An acceptor in a spherical valence band without spin–orbit coupling in an exchange field

The Luttinger parameters are γ₁ = 1 and γ₂ = γ₃ = 0.1. With spin-1 matrices J, in effective atomic units, H = 0.7p² − 0.3(p·J)² − J_z − 1/r. Enclose E, the lowest level with F_z = L_z + J_z = 1 and even parity, in the 3D continuum.

Bounds are rounded outwards (lower ones down, upper ones up), and each ε up to which W ≥ 0 is proved is rounded down. Gaps and percentages come from the printed numbers.

The bands' inverse masses are 0.8 and 1.4. At p = 0 the states J_z = 1, 0, −1 have energies −1, 0 and 1, so the lowest edge is E₀ = −1. The kinetic energy is ½p·Gp for a 9×9 matrix G, whose symmetric choice has eigenvalues 0.5 (×3), 1.1 (×5) and 2. The momenta commute, so 0.3iε_abc J_c can be added to G_ab for free, which makes them 0.8 (×8) and 2.6.

The kinetic energy is at least 0.4p², and the sector's lowest Coulomb level has n = 1, so E ≥ −1/(2·0.8·1²) − 1 ≥ −1.6250. From above, the trial function e^(−λr) with nℓ, m, spin = 1s, 0, 1 has ⟨H⟩ = 0.5λ² − λ − 1, and λ = 1 gives E ≤ −1.5.

To prove E ≥ ε, show that H − ε has no negative eigenvalue. For a share t of the kinetic energy, write H − ε = [t(p² + λ²)/2 − 1/r] + W. The bracket is diagonal in the Sturmians, which are Coulomb functions with the common exponent λ and ⟨1/r⟩ = 1. Its entries are tλn − 1, with n = radial nodes + ℓ + 1, so only the first few are negative. W is a sum of squares ‖Xψ‖². Projecting each Xψ on a few Sturmians can only lower it, and leaves a finite matrix (Bazley–Fox).

Take t = 0.79, λ = 1.2 and ε = −1.5689, so that W = ½p·(G − 0.79)p + diag(0.0001, 1.0001, 2.0001). Drop the last term, which is positive. Let c₁ to c₁₀ be ψ's coefficients on (nℓ, m, spin) = (1s, 0, 1), (2s, 0, 1), (3s, 0, 1), (3d, 2, −1), (3d, 1, 0), (3d, 0, 1), (4s, 0, 1), (4d, 2, −1), (4d, 1, 0), (4d, 0, 1). The bracket is nonnegative on all others, and on these it gives
  −0.052c₁² + 0.896c₂² + 1.844c₃² + 1.844c₄² + 1.844c₅² + 1.844c₆² + 2.792c₇² + 2.792c₈² + 2.792c₉² + 2.792c₁₀².
Projected on n ≤ 3, the term in p·(G − t)p adds
  0.1134(c₁ + (√2/3)c₂ − (√3/3)c₃ + (40/21)c₄ − (20√2/21)c₅ + (20√6/63)c₆ − (1/3)c₇ + (20√6/63)c₈ − (20√3/63)c₉ + (20/63)c₁₀)²
  + 0.1260(c₂ − (√2/2)c₇ + (20√3/21)c₈ − (10√6/21)c₉ + (10√2/21)c₁₀)²
  + 0.02777(c₄ − (10√2/27)c₅ + (10√6/81)c₆ + (√6/6)c₈ − (10√3/81)c₉ + (10/81)c₁₀)²
  + 0.009867(c₅ − (10√3/111)c₆ + (√6/6)c₉ − (5√2/111)c₁₀)²
  + 0.007849(c₆ + (√6/6)c₁₀)²
  + 0.02314(c₈ − (10√2/27)c₉ + (10√6/81)c₁₀)²
  + 0.008222(c₉ − (10√3/111)c₁₀)²
  + 0.006541(c₁₀)².
The sum has the diagonal 0.0614, 1.05, 1.88, 2.28, 2.07, 1.92, 2.87, 3.23, 3.02, 2.87. Eliminating c₁₀ down to c₁ gives the pivots 2.87, 3.01, 3.19, 2.85, 1.92, 2.05, 2.21, 1.87, 1.01, 0.027. With no negative pivots, E ≥ −1.5689.

Now every square is projected on n ≤ N + 1 and ℓ ≤ max ℓ + 1. The upper bound is Rayleigh–Ritz's on n ≤ N, with its own λ, and both are checked in interval arithmetic.
N | max ℓ | functions | λ | t | lower | upper | gap/binding | seconds, given λ
1 | 0 | 1 | 1.2 | 0.76 | −1.553 | −1.500 | 0.10 | 0.04
2 | 1 | 2 | 1.1 | 0.79 | −1.531 | −1.500 | 0.060 | 0.04
3 | 2 | 6 | 1.1 | 0.79 | −1.5233 | −1.5152 | 0.016 | 0.05
5 | 4 | 17 | 1.1 | 0.79 | −1.5197 | −1.51749 | 0.0043 | 0.06
7 | 5 | 31 | 1.1 | 0.79 | −1.51874 | −1.517914 | 0.0016 | 0.07
10 | 6 | 64 | 1.1 | 0.79 | −1.51831 | −1.517980 | 6.4e-4 | 0.09
14 | 7 | 104 | 1.1 | 0.79 | −1.51813 | −1.517994 | 2.6e-4 | 0.09
20 | 8 | 200 | 1.1 | 0.79 | −1.518047 | −1.5179975 | 9.6e-5 | 0.2
28 | 10 | 358 | 1.1 | 0.79 | −1.518018 | −1.5179980 | 3.9e-5 | 0.3
40 | 13 | 634 | 1.1 | 0.79 | −1.5180053 | −1.5179981 | 1.4e-5 | 1
The binding energy obeys 0.5179981 ≤ E₀ − E ≤ 0.5180053, and relative gaps use its lower end. The earlier lower bounds fall short of the best upper one by 21% (heaviest mass) and 9.8% (the worked projection).

Keeping only the lowest angular momenta, at N = 20 and the same λ, with t searched afresh:
max ℓ | its weight in ψ at N = 40 (uncertified) | lower | upper
0 | 0.99242 | −1.534 | −1.499
2 | 0.00757 | −1.518051 | −1.517993
4 | 2.3e-6 | −1.518047 | −1.5179975
6 | 5.6e-10 | −1.518047 | −1.5179975

At N = 20 and λ = 1.1, a small t leaves more Sturmians with tλn < 1, and a large t makes W ≥ 0 fail sooner:
t | 1/(tλ) | W ≥ 0 is proved up to ε = | lower
0.08 | 11.4 | −1.0484 | −1.530
0.2 | 4.55 | −1.1210 | −1.5194
0.4 | 2.27 | −1.2420 | −1.51842
0.79 | 1.15 | −1.4780 | −1.518047

The best Ritz function's moments (uncertified), with the first trial's in brackets, are ⟨1/r⟩ ≈ 1.05 (1.00), ⟨r⟩ ≈ 1.44 (1.50), ⟨p²⟩ ≈ 1.12 (1.00), ⟨J_z⟩ ≈ 0.994 (1.00) and ⟨J_z²⟩ ≈ 0.998 (1.00).

Other levels, bounded the same way:
sector | level | lower | upper | level − E ≥ | ≤
F_z = 0, even | 1 | −1.05804 | −1.05802 | 0.45995 | 0.45999
F_z = 1, odd | 1 | −1.13838 | −1.13837 | 0.37961 | 0.37964
F_z = 0, odd | 1 | −1.12221 | −1.12219 | 0.39578 | 0.39582

Varying the coefficient of −J_z:
coefficient of −J_z | E₀ | binding at least | at most
0 | 0 | 0.53223 | 0.53226
0.5 | −0.5 | 0.52216 | 0.52218
1 | −1 | 0.51799 | 0.51801
2 | −2 | 0.51392 | 0.51395
4 | −4 | 0.51050 | 0.51053